A Delsarte–Yudin test of an extended cyclic code of length 64 and dimension 7 over GF(2) as a ground state of 1/r² on S⁶³

N = 128 classical particles lie on the unit sphere in ℝ⁶⁴, and r is the chord between two. The energy E sums 1/r² over all 8128 pairs, and E₀ is its minimum. The candidate is the sequences of length 63 over GF(2) that obey the linear recurrence with characteristic polynomial z⁷ + z⁵ + z³ + 1, each followed by its sum, with each symbol replaced by ±1 and the whole vector normalized.

The bounds from lower degrees are rounded down.

Words that differ in w places have the inner product 1 − (1/32)w. The code is linear, and listing it gives each word's partners as 126 at w = 32, 1 at w = 64.

With t = x·y = 1 − r²/2, a pair has f(t) = 1/(2 − 2t). The zonal polynomials of S⁶³ are P₁ = t, P₂ = (64t² − 1)/63, P₃ = (22t³ − t)/21, P₄ = (1496t⁴ − 132t² + 1)/1365, … Decimals are calculated from unrounded values, and then rounded.
t | partners n | f | P₂ | P₃ | P₄
−1 | 1 | 1/4 | 1 | −1 | 1
0 | 126 | 1/2 | −1/63 | 0 | 1/1365
So E/N = ½ Σ n f = 253/8. The candidate's structure factors S_k = 1 + Σ n P_k are S₁ = 0, S₂ = 0, S₃ = 0, S₄ = 136/65, so it's a 3-design. Any configuration's S_k are sums of squares, and for h = Σ c_k P_k,
2E/N = 128c₀ − h(1) + Σ n (f − h) + Σ_(k≥1) c_k S_k.
A bound needs h ≤ f and c₁, c₂, … ≥ 0.

Equality needs h to touch f at each of the candidate's values of t, tangentially except at −1. That takes degree 2, which the design's strength covers. The divided differences of f at −1, 0, 0 are
order 0: 1/4, 1/2, 1/2
order 1: 1/4, 1/2
order 2: 1/4
Newton's products expand as
t + 1 = 1 + P₁
(t + 1)t = 1/64 + P₁ + (63/64) P₂
So h = 129/256 + (1/2) P₁ + (63/256) P₂. The slack f − h = (1/4)(t + 1)t²/(1 − t) is nonnegative on [−1, 1).

Hence E₀/N ≥ (128c₀ − h(1))/2 = (128 × 129/256 − 5/4)/2. Both slack sums vanish exactly on the candidate, so it is a ground state, and E₀/N = 31.625000 exactly. Newton's products have no negative coefficient on P₁, P₂, …, so the proof works for every f with nonnegative derivatives: the candidate is universally optimal in Cohn and Kumar's sense.

Lower degrees give 31.50 (degree 1, contacts at −0.008).